Inner projections for two particles in a two-dimensional trap, with Lorentzian repulsion

Two particles in ℝ² have H = ½(p₁² + p₂² + r₁² + r₂²) + V in oscillator units, with V = 20/(1 + r²) at distance r. E is the lowest level with relative angular momentum 0 (as for bosons) and an unexcited centre of mass.

Bounds are rounded outwards (lower ones down, upper ones up). Gaps come from the printed numbers.

Write the state as f(r) times the free exp(−r²/4). On f, H = 2 + K + V, and means ⟨…⟩ have the weight r exp(−r²/2). Here Krᵏ = k rᵏ − k² rᵏ⁻², so Kr² = −4 + 2r² and Kr³ = −9r + 3r³. Its levels are 0, 2, 4, 6, … ⟨Krᵏ⟩ = 0 and ⟨r⟩ = μ = √(π/2) ≈ 1.253314 give ⟨r²⟩ = 2, ⟨r³⟩ = 3μ, ⟨r⁴⟩ = 8, ⟨r⁵⟩ = 15μ, ⟨r⁶⟩ = 48, ⟨r⁷⟩ = 105μ and ⟨r⁸⟩ = 384.

Schwarz's inequality gives V ≥ |g⟩⟨g|/⟨g²/V⟩ for any g. Choosing g = (K − ε)f makes this weaker repulsion solvable: it lifts as many of K's levels above ε as the quadratic form G = ⟨fg⟩ + ⟨g²/V⟩ has negative directions. Try f = 1, with Kf = 0 and 1/V = (1 + r²)/20:
⟨(1 + r²)f²⟩ = ⟨1 + r²⟩ = 1 + 2 = 3.
So G = (3/20)ε² − ε, negative from 0 to 6.667. K's next level is 2, so this proves only E − 2 ≥ 2.

At ε = 3.99, two levels must be lifted:
f = 1 − 0.18r² − 0.00045r³
g = −3.27 + 0.00405r + 0.3582r² + 0.0004455r³
⟨fg⟩ ≈ −1.887
⟨g²/V⟩ ≈ 0.7877;
f = 1 − 1.1r² − 0.021r³
g = 0.41 + 0.189r + 2.189r² + 0.02079r³
⟨fg⟩ ≈ ⟨0.41 + 0.189r + 1.738r² − 0.19572r³ − 2.4119r⁴ − 0.068838r⁵ − 0.00043659r⁶⟩ ≈ −17.22
⟨g²/V⟩ ≈ ⟨0.008405 + 0.007749r + 0.09994r² + 0.049973r³ + 0.33151r⁴ + 0.046775r⁵ + 0.24r⁶ + 0.0045509r⁷ + 0.000021611r⁸⟩ ≈ 16.06.
G ≈ [[−1.0993, −0.00676], [−0.00676, −1.16]] is negative definite, so E − 2 ≥ 3.99. Bazley's projection on 1, 2, 4, 8 and 16 of K's eigenfunctions gives 2.000, 4.000, 4.146148, 4.14617870 and 4.146179080.

Building f from the first n of 1, r², r³, …, with Rayleigh–Ritz in the same, encloses E − 2. Gaps are relative to V's shift of this level, about 4.15.
n | lower | upper | gap | time
2 | 3.99 | 4.59 | 14% | 10 ms
3 | 3.99 | 4.18 | 4.6% | 50 ms
4 | 4.146142 | 4.146205 | 0.0015% | 10 ms
6 | 4.146179024 | 4.146179102 | 1.9×10⁻⁶% | 20 ms
So, with Bazley's lower bound, 6.146179080 ≤ E ≤ 6.146179102.